Certifying the spin gap of a hexagonal antiprism in the Hubbard model

The 12 sites have one orbital each, and the 24 bonds are 1–2–…–12, 1–3, 1–11, 1–12, 2–4, 2–12, 3–5, 4–6, 5–7, 6–8, 7–9, 8–10, 9–11 and 10–12. The Hamiltonian is H = −t Σ hᵢⱼ + U Σ nᵢ↑nᵢ↓, where hᵢⱼ = Σσ (c†ᵢσ cⱼσ + h.c.) hops along a bond. Here t = 1 and U = 6, so energies are in units of t.

For 12 electrons in this finite lattice model, E(S) is the lowest energy with total spin S. Which spin lies lowest, and by how much?

Bounds are rounded outwards (lower ones down, upper ones up). Gaps and ratios come from the rounded numbers.

The one-electron levels are −4, −2.732 (twice), 0 (three times), 0.732 (twice) and 2 (four times), so 12 free electrons close a shell below a gap of 0.732. The odd ring on sites 7, 8 and 9 puts the graph outside Lieb's theorem. The table has the first four of the seven possible spins.

S | multiplets | free electrons | E(S) ≤ (Lanczos vector)
0 | 226,512 | −18.93 | −6.700
1 | 382,239 | −18.20 | −6.497
2 | 196,625 | −17.46 | −6.258
3 | 44,044 | −15.46 | −5.489

The trial states suggest Δ = E(1) − E(0) ≈ 0.203, but a positive lower bound on Δ needs a lower bound on E(1) above −6.700. We minimize ⟨H⟩ over moments for which ⟨A†B⟩ is a positive semidefinite matrix, and verify the dual solution in interval arithmetic. The sector enters as ⟨A†Z⟩ = 0 for Z = Σnᵢ − 12 and the total Sᶻ − S and S⁺, which annihilate a multiplet's top state. Moments are averaged over the 24 permutations of the sites that preserve H. Rung 0 draws A and B from 1, cᵢσ, nᵢ, nᵢ↑nᵢ↓, cᵢ↑cᵢ↓ and the spins Sᵢ, and each later rung adds a family, all together with adjoints, spin-rotated images and i ↔ j.

rung | added | moments | seconds | E(0) ≥ | E(1) ≥ | Δ ≥ | Δ ≤
0 | – | 38 and 63 | 0.2 | −18.929 | −18.197 | −11.497 | 12.432
1 | nᵢ↓cᵢ↑ on the 12 sites | 50 and 87 | 0.2 | −10.093 | −9.680 | −2.980 | 3.596
2 | Sᶻᵢcⱼ↑ + S⁻ᵢcⱼ↓ on the 24 bonds | 143 and 281 | 0.6 | −8.119 | −7.999 | −1.299 | 1.622
3 | Sᶻᵢcₖ↑ + S⁻ᵢcₖ↓ on the 24 pairs i, k two bonds apart | 311 and 649 | 3.5 | −7.718 | −7.614 | −0.914 | 1.221
4 | c†ᵢσ cⱼσ′ and cᵢσ cⱼσ′ on the 24 bonds | 422 and 920 | 6.4 | −7.718 | −7.612 | −0.912 | 1.221
5 | S⁺ᵢcⱼ↓ on the 24 bonds | 444 and 1372 | 18 | −7.718 | −7.588 | −0.888 | 1.221
6 | nᵢcⱼ↑ on the 24 bonds | 652 and 1927 | 60 | −7.708 | −7.573 | −0.873 | 1.211
7 | Sᶻᵢ(nⱼ↓ − ½)cⱼ↑ + S⁻ᵢ(nⱼ↑ − ½)cⱼ↓ on the 24 bonds | 956 and 2686 | 150 | −7.517 | −7.398 | −0.698 | 1.020

No rung proves Δ > 0: the last leaves 0.901 between the bounds on E(1), which is 4.4 times the expected gap. The differences of each rung's two lower bounds, 0.413, 0.120, 0.104, 0.106, 0.130, 0.135 and 0.119 from rung 1 on, are only estimates. At rung 6, a rotation-invariant mixture with only ⟨S²⟩ ≥ 2 has 652 moments and gives E(1) ≥ −7.703, a loss of 0.130. Keeping Sᶻ = 1 but dropping the condition on S⁺ gives −7.573, with no loss at these digits.

Some uncertified moments at rung 7, beside the symmetry-averaged trial states', are:

moment | S = 0, optimum | S = 0, trial | S = 1, optimum | S = 1, trial
⟨Sᶻ₁⟩ | 0.000 | 0.000 | 0.083 | 0.083
⟨h₁₂⟩ | 0.466 | 0.340 | 0.458 | 0.377
⟨h₁₃⟩ | 0.665 | 0.660 | 0.664 | 0.614
electrons per orbital at −2.732 | 1.788 | 1.693 | 1.784 | 1.705
electrons per orbital at 0.000 | 1.270 | 1.092 | 1.243 | 1.062
electrons per orbital at 0.732 | 0.826 | 1.016 | 0.863 | 1.021
electrons per orbital at 2.000 | 0.285 | 0.375 | 0.289 | 0.391

For other values of U the first rungs give these lower bounds on Δ.

U | E(0) ≤ | E(1) ≤ | difference | rung 1 | rung 2 | rung 3 | rung 4 | rung 5 | rung 6
−8 | −54.332 | −49.606 | 4.726 | 1.423 | 1.692 | 1.883 | 2.039 | 2.472 | 2.825
−2 | −25.691 | −24.652 | 1.039 | −0.210 | −0.040 | 0.086 | 0.113 | 0.161 | 0.294
1 | −16.095 | −15.436 | 0.659 | 0.026 | 0.225 | 0.371 | 0.373 | 0.401 | 0.414
2 | −13.576 | −12.987 | 0.589 | −0.744 | −0.219 | 0.041 | 0.042 | 0.077 | 0.092
4 | −9.433 | −9.028 | 0.405 | −2.207 | −0.979 | −0.602 | −0.600 | −0.572 | −0.554
8 | −5.329 | −5.106 | 0.223 | −2.874 | −1.016 | −0.661 | −0.659 | −0.638 | −0.626
16 | −2.877 | −2.728 | 0.149 | −1.990 | −0.420 | −0.209 | −0.209 | −0.203 | −0.198